Random isotopes in a harmonic kagome bilayer: the zero-point energy

Atoms of mass 1 on the infinite kagome bilayer (one layer directly above the other) have one displacement x each. A site has 4 in-plane bonds and 1 interlayer bond. A bond costs ½K(x_i − x_j)², with K = 2 (in-plane) and 1 (interlayer). Independently, with probability 3/4, each atom has its mass multiplied by 4.
Bound the quantum ground-state energy per atom, e, with ħ = 1.

Bounds and ranges, including those in percent, are rounded outwards (lower ends down, upper ends up). Gaps and other percentages come from the printed bounds.

Let ξ = 1 or 1/4 be the factor on an atom's inverse mass, so that ξ_k = ⟨ξᵏ⟩ = 7/16, 19/64, 67/256, 259/1024, 1027/4096. With D the force-constant matrix in mass-weighted coordinates, e = ½ tr √D per atom. This is 1.44496 to 1.44499 if every ξ = 1, and 0.72248 to 0.72250 if every ξ = 1/4. It is jointly concave in the ξ's and, as a trace norm, jointly convex in their square roots. By Jensen's inequality, the uniform crystal with ξ = 7/16 gives e ≤ 0.9558, and that with ξ = 25/64 = ⟨√ξ⟩² gives e ≥ 0.9031. The latter is also the energy of two pure domains, up to rounding.

At most μ₀ = 1 mode per atom can have ω > 0. The moments μ_k = tr Dᵏ per atom are sums over closed walks on the atoms. Staying has the weight 9/m, and stepping along a bond −K/m. Using one atom j times brings a factor ξ_j:
μ₁ = 9ξ₁ = 63/16
μ₂ = 81ξ₂ + 17ξ₁² = 6989/256
μ₃ = 729ξ₃ + 459ξ₁ξ₂ − 32ξ₁³ = 253675/1024
μ₄ = 6561ξ₄ + 5508ξ₁ξ₃ + 2819ξ₂² − 704ξ₁²ξ₂ + 32ξ₁⁴ = 10239053/4096
μ₅ = 59049ξ₅ + 61965ξ₁ξ₄ + 64890ξ₂ξ₃ − 2880ξ₁²ξ₃ − 3520ξ₁ξ₂² − 160ξ₁⁵ ≈ 26421.59

Now 2e sums ω over the modes, and μ_k sums ω²ᵏ. By Hölder's inequality, e ≤ ½√(μ₀μ₁) ≤ 0.9922 and e ≥ ½√(μ₁³/μ₂) ≥ 0.7476. Polynomials that are nonnegative for ω ≥ 0 and have no odd power beyond ω, summed over the modes, do better:
(ω − 1.5)²(ω − 3)²(ω² + 9ω + 24.75) = ω⁶ − 27ω⁴ + 379.6875ω² − 820.125ω + 501.1875 ≥ 0, so 1640.25e ≤ 501.1875μ₀ + 379.6875μ₁ − 27μ₂ + μ₃, or e ≤ 0.9187.
ω(ω − 2)²(ω − 3)²(31ω³ + 310ω² + 1111ω + 1500) = 31ω⁸ − 842ω⁶ + 8623ω⁴ − 50004ω² + 54000ω ≥ 0, so 108000e ≥ 50004μ₁ − 8623μ₂ + 842μ₃ − 31μ₄, or e ≥ 0.8571.

Such polynomials with n double roots need the moments up to μ_2n, and the best roots are Gauss nodes. The moments are exact, from an expansion in the fluctuations of ξ with the listed number of terms.
n | μ_2n/μ_(2n−1) | terms | e ≥ | e ≤ | gap/upper bound | seconds from n − 1 to n
2 | 10.1 | 309 | 0.870 | 0.918 | 5.2% | 0.002
3 | 10.9 | 2084 | 0.8895 | 0.9104 | 2.3% | 0.004
4 | 11.2 | 13168 | 0.8977 | 0.9071 | 1.0% | 0.02
5 | 11.5 | 80044 | 0.9016 | 0.9063 | 0.52% | 0.1
6 | 11.7 | 479503 | 0.9027 | 0.9059 | 0.35% | 0.9
7 | 11.9 | 2827554 | 0.90365 | 0.90557 | 0.21% | 10
In all, 0.90365 ≤ e ≤ 0.90557.

The random mixture lies 0.05% to 0.28% above two pure domains, so zero-point motion strictly favours demixing. At other probabilities, with n = 6 or the domains for the lower bound:
probability | μ₁ | μ₂ | e ≥ | e ≤ | excess over domains
0.1 | 8.325 | 87.951875 | 1.37271 (domains) | 1.37419 | at most 0.11%
0.25 | 7.3125 | 73.238 | 1.26489 | 1.26703 | 0.04% to 0.22%
0.5 | 5.625 | 49.671875 | 1.08444 | 1.08718 | 0.06% to 0.32%
0.9 | 2.925 | 14.451875 | 0.79472 (domains) | 0.79633 | at most 0.21%